Is there a gap in a chain that penalizes one entangled pair state?

Each site of an infinite chain has the states |0⟩, |1⟩, |2⟩, |3⟩, and H = Σhᵢ, where hᵢ acts on 2 consecutive sites as P₁, the projector on
P₁: |02⟩ − |13⟩ − 2|21⟩ − 2|30⟩
Bound Δ, the infimum of the positive spectrum over all finite defects and domain walls between zero-energy states.

All bounds are rounded outwards (lower ones down, upper ones up). The percentage after “at least” comes from the printed bounds, and is rounded down.

The moves conserve the count N(2) + N(3). Up to period 3, the repeating patterns on which no term acts are 0, 1, 2, 3, 01, 23, 001, 011, 012, 031, 032, 123, 223 and 233.

Upper bounds. H maps a finite defect in such patterns only to other shapes and positions of it, and any positive level among these is at least Δ (z is the Bloch phase per step, tried at ±1). A search of hundreds of defects for low levels gave this example:
- …000 2 111…, …000 13 111… and …000 30 111… form a closed class, which travels in steps of 1. On it 10H = [[5−2z−2z⁻¹,−1+2z⁻¹,−2+4z⁻¹], [−1+2z,1,2], [−2+4z,2,4]]. At z = 1 there are 2 zero modes, and the next level is 3/5.

On 3 sites, h₁+h₂ splits the strings on which it acts into connected classes:
002 013 021 030 131 211 301 (and 3 more with this spectrum): [[1,−1,−2,−2,0,0,0], [−1,1,2,2,0,0,0], [−2,2,5,4,−1,−2,−2], [−2,2,4,4,0,0,0], [0,0,−1,0,1,2,2], [0,0,−2,0,2,4,4], [0,0,−2,0,2,4,4]]/10, eigenvalues 0 (×5), 4/5, 6/5

Lower bounds. Let εₘ be the least nonzero level of m consecutive terms with open ends. Terms more than 1 apart commute, so their products are ≥ 0, and ‖h‖ ≤ 1. Squaring the block and adding its translates, as Knabe did, then gives Δ ≥ (mεₘ − 1)/(m − 1). A semidefinite program also finds a γ for which H² − γH splits into positive m-term pieces and positive distant products, so Δ ≥ γ.
m | largest matrix | εₘ ≥ | in the class of | Knabe | unknowns in the program | γ | seconds
2 | 7 | 4/5 | 002 | 3/5 | 1 | 0.600000 | 0.02
3 | 28 | 0.7171 | 0002 | 0.575 | – | not run | 0.02
4 | 58 | 0.6763 | 00002 | 0.5684 | – | not run | 0.07
5 | 232 | 0.6535 | 000002 | 0.566 | – | not run | 0.3

A short certificate, checked exactly, is M = {h₁,h₂} + (1/5)h₁ + (1/5)h₂ ≥ 0, with h² = h. The anticommutators have total weight 1 at distance 1, as in H², and farther terms commute and have products ≥ 0. So the translates of M add up to at most H² − (3/5)H, and Δ ≥ 3/5. On each class of connected states on which a term acts, M is
002 013 021 030 131 211 301 (and 3 more with this spectrum): eigenvalues 0 (×6), 12/25

The certificate meets the defect's level, so Δ = 3/5 exactly. The level ε₅ exceeds Δ by at least 8.9%.